A Delsarte–Yudin test of an eigenspace embedding of the block graph of a Steiner system S(2, 3, 21) as a ground state of 1/r² on S⁴⁸

N = 70 classical particles lie on the unit sphere in ℝ⁴⁹, and r is the chord between two. The energy E sums 1/r² over all 2415 pairs, and E₀ is its minimum. The candidate is the vertices of the block graph of a Steiner system S(2, 3, 21), which is distance-regular with intersection array {27, 14; 1, 9}, projected on the eigenspace −3 of its adjacency matrix and normalized.

Bounds are rounded outwards (lower ones down, upper ones up) after allowing for numerical error, which can move even a round value. Unlike other decimals, differences from a bound (also as percentages) use its printed value.

A vertex has 27, 42 others at graph distances 1, 2. The eigenvalue equation for the inner products t_i at distance i reads 27t₁ = −3, 1 + 12t₁ + 14t₂ = −3t₁, so they are −1/9, 1/21. Their squares sum to 10/7 over all vertices, which confirms the dimension 70/(10/7) = 49.

With t = x·y = 1 − r²/2, a pair has f(t) = 1/(2 − 2t). The zonal polynomials of S⁴⁸ are P₁ = t, P₂ = (49t² − 1)/48, P₃ = (17t³ − t)/16, … Decimals are calculated from unrounded values, and then rounded.
t | partners n | f | P₂ | P₃
−1/9 | 27 | 9/20 | −2/243 | 4/729
1/21 | 42 | 21/40 | −1/54 | −53/18522
So E/N = ½ Σ n f = 171/10. The candidate's structure factors S_k = 1 + Σ n P_k are S₁ = 0, S₂ = 0, S₃ = 1360/1323, so it's a 2-design. Any configuration's S_k are sums of squares, and for h = Σ c_k P_k,
2E/N = 70c₀ − h(1) + Σ n (f − h) + Σ_(k≥1) c_k S_k.
A bound needs h ≤ f and c₁, c₂, … ≥ 0.

Interpolating f at its own −1/9, −1/9, 1/21, 1/21 gives Newton coefficients 9/20, 81/200, 1701/4000, 35721/80000, and h = 17859/35000 + (44757/85000) P₁ + (17253/35000) P₂ + (35721/85000) P₃. It proves E₀/N ≥ 16.8840, and misses the candidate by (c₃S₃)/2 ≈ 0.216.

In an ideal 2-design, the 69 partners would have Σt = −1, Σt² = 3/7. Radau quadrature puts them at −1 and the root of 119t + 1, that is at −1, −0.0084, with weights 0.42, 68.58. Let h touch f nearby. The divided differences of f at −1, 0, 0 are
order 0: 1/4, 1/2, 1/2
order 1: 1/4, 1/2
order 2: 1/4
Newton's products expand as
t + 1 = 1 + P₁
(t + 1)t = 1/49 + P₁ + (48/49) P₂
So h = 99/196 + (1/2) P₁ + (12/49) P₂. The slack f − h = (1/4)(t + 1)t²/(1 − t) is nonnegative on [−1, 1). Hence E₀/N ≥ (70c₀ − h(1))/2 = (70 × 99/196 − 5/4)/2, and
17.0535 ≤ E₀/N ≤ 17.1000.

These bounds differ by 0.0465, which is 8.9% of the 0.525 saved over random positions. Of the slack, 71.8% comes from t = −1/9 and 28.2% from t = 1/21. The candidate is not a ground state: numerical descent reaches a verified E/N ≤ 17.0751, which is below the candidate's E/N by 0.0249, or 54% of the gap. So 17.0535 ≤ E₀/N ≤ 17.0751.

Lower degrees give 17.003 (degree 1, contacts at −0.014).